Weighted cluster bounds for the t–J model on the honeycomb lattice at n = 3/4

Spin-½ electrons move on an infinite two-dimensional lattice with sites A and B in each cell, and the operators c are projected so that no site is doubly occupied. Each cell's bonds, with the far end's cell offset in brackets, are A–B, B–A(1,0), B–A(0,1). Each site has three bonds.

  H = Σ_bonds [−t T_ij + J(S_i·S_j − (1/4) n_i n_j)],

with T_ij = Σ_σ (c†_iσ c_jσ + h.c.), n_i = n_i↑ + n_i↓ and S_i the spin at i. Here t = 1 and J = 2. There are n = 3/4 electrons per site, or 3/2 per cell, and e is the ground-state energy per site. How well do clusters of 2 to 10 sites bound e from below?

Bounds are rounded outwards (lower ones down, upper ones up), and a tiny safety margin can shift even round values. Unless stated otherwise, gaps and percentages come from the printed numbers.

Single bonds. First write H as a sum of two-site operators h.
  3 per cell: h = −T_12 + 2 S_1·S_2 − 0.5 n_1 n_2. With N = 0 to 2 electrons the lowest levels are 0, −1 and −2.
A bond holds N = 3/2 on average, and the cheapest mixture has N = 1 and 2, with weights 1/2 and 1/2, so e ≥ 3/2 × [1/2 × (−1) + 1/2 × (−2)] = −2.2500.

Upper bounds come from trial states. Uncorrelated sites, filled at random, have energy −27/64. A Fermi sea with one fixed spin direction on each site in a tripled cell (a net spin of 0.04 per site, densities that differ by up to 0.72 on equivalent sites) gives e ≤ −1.0879. Separate strips holding 11/12 of the bonds, in matrix-product states of bond dimension 120, give e ≤ −1.4048. A gap is the distance from a lower bound to −1.4048, relative to the energy −27/64 + 1.4048 ≈ 0.9829 gained over the uncorrelated sites.

Anderson's clusters. Averaging a ground state over the lattice's symmetries keeps its energy and gives equivalent terms equal means. All sites are equivalent. So if a cluster operator h has the same total coefficient, for each type of term, as one cell of H − μ Σ n_i, then 2e − 1.5μ = ⟨h⟩, which is at least the lowest level λ of h over all sectors of particle number and Sᶻ. Each bound has its own best μ, and a cluster's means refer to a mixture of the lowest states of h with the right density. The table gives the lower bound on e when each total is shared equally, and when the shares are optimized. Sites are named by position, so B10 is site B of cell (1,0).
row | sites | shape | bonds | largest sector | equal weights | optimized | gap | seconds
(a) | A00 B00 A01 | path | 2 | 6 | −2.0993 | −2.0626 | 67% | <0.1
(b) | A00 B00 A01 A10 | star | 3 | 12 | −1.8091 | −1.7501 | 35% | <0.1
(c) | A01 B01 A10 B10 A11 | path | 4 | 30 | −1.9612 | −1.8970 | 50% | 0.1
(d) | A00 B00 A01 B01 A10 | tree | 4 | 30 | −1.9200 | −1.7308 | 33% | 0.1
(e) | B00 A01 B01 A10 B10 A11 | 6-ring | 6 | 90 | −1.7682 | −1.7682 | 37% | <0.1
(f) | A01 B01 A02 B10 A11 B11 | tree | 5 | 90 | −1.8557 | −1.6955 | 30% | 0.1
(g) | A00 B00 A01 B01 A10 B10 A11 | 6-ring, one dangling site | 7 | 210 | −1.7729 | −1.6933 | 29% | 0.4
(h) | A01 B01 A02 B02 B10 A11 B11 | tree | 6 | 210 | −1.8619 | −1.6816 | 28% | 0.6
(i) | A01 B01 A02 B02 B10 A11 B11 A12 | 6-ring, two dangling sites | 8 | 560 | −1.7914 | −1.6732 | 27% | 1
(j) | A01 B01 A02 A10 B10 A11 B11 A20 | tree | 7 | 560 | −1.8576 | −1.6518 | 25% | 0.7
(k) | A01 B01 A02 B02 B10 A11 B11 A12 A21 | 6-ring, three dangling sites | 9 | 1680 | −1.7664 | −1.6474 | 25% | 2
(l) | B00 A01 B01 A02 B02 A10 B10 A11 B11 A12 | two 6-rings | 11 | 4200 | −1.7047 | −1.6405 | 24% | 4
(m) | A01 B01 A02 B02 B10 A11 B11 A12 B12 A21 | 6-ring, four dangling sites | 10 | 4200 | −1.7487 | −1.6280 | 23% | 7
With equal weights (c), (d), (f), (g), (h), (i) and (j) each lose to some smaller cluster. Optimized, (f) with 6 sites beats every equal-weight row. At equal size, optimized (f) beats (e), (h) beats (g), (j) beats (i) and (m) beats (l) despite having fewer bonds.

Number the sites as listed, from 1. Row (a) has bonds 12 23. Its optimized weights, at μ = −0.75, round to
  h = −3(T_12 + T_23)/2 + 6(S_1·S_2 + S_2·S_3)/2 − 1.5(n_1 n_2 + n_2 n_3)/2 + 1.5 n_2.
With 0, 1, 2, … electrons the lowest levels are about 0.00, −1.50, −3.000, −3.000. The proved minimum gives e ≥ [−3.0001 − 0.75 × 1.5]/2 ≥ −2.0626.

Row (d) has bonds 12 23 25 34. Its optimized weights, at μ = −1.13, round to
  h = −1.57(T_12 + T_25)/2 − 1.18 T_23 − 0.25 T_34 + 3.45(S_1·S_2 + S_2·S_5)/2 + 2.11 S_2·S_3 + 0.44 S_3·S_4 − 0.6(n_1 n_2 + n_2 n_5)/2 − 0.67 n_2 n_3 − 0.23 n_3 n_4 + 0.14(n_1 + n_5)/2 + 1.36 n_2 + 0.56 n_3 + 0.2 n_4.
The levels are about 0.00, −0.90, −1.768, −1.766, −1.769, −1.766. The proved minimum gives e ≥ [−1.7695 − 1.13 × 1.5]/2 ≥ −1.7323. A separate certificate, not shown, has less rounded coefficients, and its own minimum over all particle numbers gives −1.7308.

Row (f) has bonds 12 23 25 45 56. Its optimized weights, at μ = −1.23, round to
  h = −1.78(T_12 + T_23 + T_45 + T_56)/4 − 1.22 T_25 + 3.85(S_1·S_2 + S_2·S_3 + S_4·S_5 + S_5·S_6)/4 + 2.15 S_2·S_5 − 1.85(n_1 n_2 + n_2 n_3 + n_4 n_5 + n_5 n_6)/4 + 0.35 n_2 n_5 + 1.11(n_1 + n_3 + n_4 + n_6)/4 + 1.35(n_2 + n_5)/2.
The levels are about 0.00, −0.89, −1.44, −1.505, −1.547, −1.523, −1.544. The proved minimum gives e ≥ [−1.5467 − 1.23 × 1.5]/2 ≥ −1.6959. A separate certificate with less rounded coefficients gives −1.6955.

Row (k) has bonds 12 23 26 34 48 56 67 78 79. In its certificate, at μ = −1.3, h is the sum over rows of the coefficient times the average of the operators.
operators | equal share | mean at equal shares (uncertified) | optimized coefficient, rounded
T_ij, total −3:
  T_12, T_79 | 2/9 | 0.48 | −0.44
  T_23, T_78 | 2/9 | 0.24 | −0.65
  T_26, T_67 | 2/9 | 0.18 | −1.49
  T_34, T_48 | 2/9 | 0.20 | −0.11
  T_56 | 1/9 | 0.39 | −0.31
S_i·S_j, total 6:
  S_1·S_2, S_7·S_9 | 2/9 | −0.24 | 1
  S_2·S_3, S_7·S_8 | 2/9 | −0.29 | 1.31
  S_2·S_6, S_6·S_7 | 2/9 | −0.23 | 2.71
  S_3·S_4, S_4·S_8 | 2/9 | −0.38 | 0.28
  S_5·S_6 | 1/9 | −0.31 | 0.7
n_i n_j, total −1.5:
  n_1 n_2, n_7 n_9 | 2/9 | 0.37 | −0.23
  n_2 n_3, n_7 n_8 | 2/9 | 0.72 | −0.45
  n_2 n_6, n_6 n_7 | 2/9 | 0.73 | −0.78
  n_3 n_4, n_4 n_8 | 2/9 | 0.78 | 0.1
  n_5 n_6 | 1/9 | 0.47 | −0.14
n_i, total 2.6:
  n_1, n_9 | 2/9 | 0.50 | 0.12
  n_2, n_7 | 2/9 | 0.85 | 1.28
  n_3, n_8 | 2/9 | 0.86 | 0.27
  n_4 | 1/9 | 0.91 | −0.02
  n_5 | 1/9 | 0.57 | 0.14
  n_6 | 1/9 | 0.86 | 0.81
The levels are about 0.00, −0.53, −1.00, −1.14, −1.298, −1.328, −1.344, −1.345, −1.308, −1.29. The proved minimum gives e ≥ [−1.3452 − 1.3 × 1.5]/2 = −1.6476. A separate certificate with less rounded coefficients gives −1.6474. Equal weights let ⟨n_4⟩ exceed ⟨n_1⟩ by 0.41, and the optimum brings both to about 0.75.

Reweighting (k) gains 0.1190, or 33% of its gap at equal weights. By the unrounded bounds of separate runs, reweighting only n_i gives 34% of that gain, only n_i n_j gives 25%, only T_ij gives 24% and only S_i·S_j gives 18%. Reweighting all but n_i gives 93%, all but n_i n_j gives 98%, all but T_ij gives 86% and all but S_i·S_j gives 54%.

The gap 0.2426 of (k) splits among the terms of H by the difference of their uncertified means:
term | coefficient per site | mean in the bound | in the best trial state | part of the gap
T_ij | −1.5 | 0.386 | 0.266 | 0.180
S_i·S_j | 3 | −0.224 | −0.197 | 0.081
n_i n_j | −0.75 | 0.530 | 0.554 | −0.018

Result: −1.6280 ≤ e ≤ −1.4048, a gap of 23%. The lower bound comes from row (m), by a separate certificate that is not shown. The best mean-field energy found, −1.0879, is too high by 0.3169 to 0.5401.